Envelope bounds from Coulomb and oscillator tangents

(a) A particle in three dimensions has H = −∇² + V with V = ln(r + 1) − 1/r (ħ²/2m = 1). E(n, ℓ) is the level with n radial nodes and angular momentum ℓ. Enclose E(0, 1), E(0, 4) and E(1, 5).
(b) As in (a), with V = ln(r + 4) − 1/r.

Bounds are rounded outwards (lower ones down, upper ones up). Percentage gaps come from the rounded numbers as printed.

(a) Here V′ = 1/r² + 1/(r + 1), and
  (r²V′)′ = r(r + 2)/(r + 1)² ≥ 0
  (V′/r)′ = −3/r⁴ − (2r + 1)/(r²(r + 1)²) ≤ 0
So V is convex in −1/r and concave in r². It lies above each tangent A − Z/r, with levels A − Z²/(2n + 2ℓ + 2)², and below each tangent B + ω²r², with levels B + ω(4n + 2ℓ + 3).

E(0, 1). The best Coulomb contact solves r³V′ = 8, near r = 2.70. At r = 5/2, Z = r²V′ = 39/14 and A = V + rV′ = 5/7 + ln(7/2), so E ≥ 5/7 + ln(7/2) − (39/56)² > 1.482. For the oscillator r³V′ = 25/2 near 3.42. At r = 7/2, ω² = V′/(2r) = 134/3087 and B = V − rV′/2 = ln(9/2) − 103/126, so E ≤ ln(9/2) − 103/126 + 5√(134/3087) < 1.729.

E(0, 4). The best Coulomb contact solves r³V′ = 50, near r = 7.01. At r = 7, Z = r²V′ = 57/8 and A = V + rV′ = 7/8 + ln 8, so E ≥ 7/8 + ln 8 − (57/80)² = 2351/6400 + ln 8 > 2.446. For the oscillator r³V′ = 121/2 near 7.72. At r = 8, ω² = V′/(2r) = 73/9216 and B = V − rV′/2 = ln 9 − 91/144, so E ≤ ln 9 − 91/144 + 11√(73/9216) < 2.545.

E(1, 5). The best Coulomb contact solves r³V′ = 98, near r = 9.85. At r = 10, Z = r²V′ = 111/11 and A = V + rV′ = 10/11 + ln 11, so E ≥ 10/11 + ln 11 − (111/154)² > 2.787. For the oscillator r³V′ = 289/2 near 12.0. At r = 12, ω² = V′/(2r) = 157/44928 and B = V − rV′/2 = ln 13 − 61/104, so E ≤ ln 13 − 61/104 + 17√(157/44928) < 2.984.

The bounds, and their gap as a share of the state's kinetic energy, are
level | lower | upper | numerical (uncertified) | kinetic energy (uncertified) | gap
E(0, 1) | 1.482 | 1.729 | 1.5819 | 0.555 | 45%
E(0, 4) | 2.446 | 2.545 | 2.4874 | 0.509 | 19%
E(1, 5) | 2.787 | 2.984 | 2.8755 | 0.505 | 39%

(b) Here V′ = 1/r² + 1/(r + 4), and
  (r²V′)′ = r(r + 8)/(r + 4)² ≥ 0
  (V′/r)′ = −3/r⁴ − 2(r + 2)/(r²(r + 4)²) ≤ 0
So V is convex in −1/r and concave in r².

E(0, 1). The best Coulomb contact solves r³V′ = 8, near r = 3.25. At r = 3, Z = r²V′ = 16/7 and A = V + rV′ = 3/7 + ln 7, so E ≥ 3/7 + ln 7 − (4/7)² = 5/49 + ln 7 > 2.047. For the oscillator r³V′ = 25/2 near 4.08. At r = 4, ω² = V′/(2r) = 3/128 and B = V − rV′/2 = ln 8 − 5/8, so E ≤ ln 8 − 5/8 + 5√(3/128) < 2.220.

E(0, 4). The best Coulomb contact solves r³V′ = 50, near r = 7.95. At r = 8, Z = r²V′ = 19/3 and A = V + rV′ = 2/3 + ln 12, so E ≥ 2/3 + ln 12 − (19/30)² = 239/900 + ln 12 > 2.750. For the oscillator r³V′ = 121/2 near 8.70. At r = 9, ω² = V′/(2r) = 47/9477 and B = V − rV′/2 = ln 13 − 20/39, so E ≤ ln 13 − 20/39 + 11√(47/9477) < 2.827.

E(1, 5). The best Coulomb contact solves r³V′ = 98, near r = 10.9. At r = 11, Z = r²V′ = 136/15 and A = V + rV′ = 11/15 + ln 15, so E ≥ 11/15 + ln 15 − (68/105)² > 3.021. For the oscillator r³V′ = 289/2 near 13.1. At r = 13, ω² = V′/(2r) = 93/37349 and B = V − rV′/2 = ln 17 − 110/221, so E ≤ ln 17 − 110/221 + 17√(93/37349) < 3.184.

The bounds, and their gap as a share of the state's kinetic energy, are
level | lower | upper | numerical (uncertified) | kinetic energy (uncertified) | gap
E(0, 1) | 2.047 | 2.220 | 2.1223 | 0.390 | 44%
E(0, 4) | 2.750 | 2.827 | 2.7862 | 0.398 | 19%
E(1, 5) | 3.021 | 3.184 | 3.1024 | 0.416 | 39%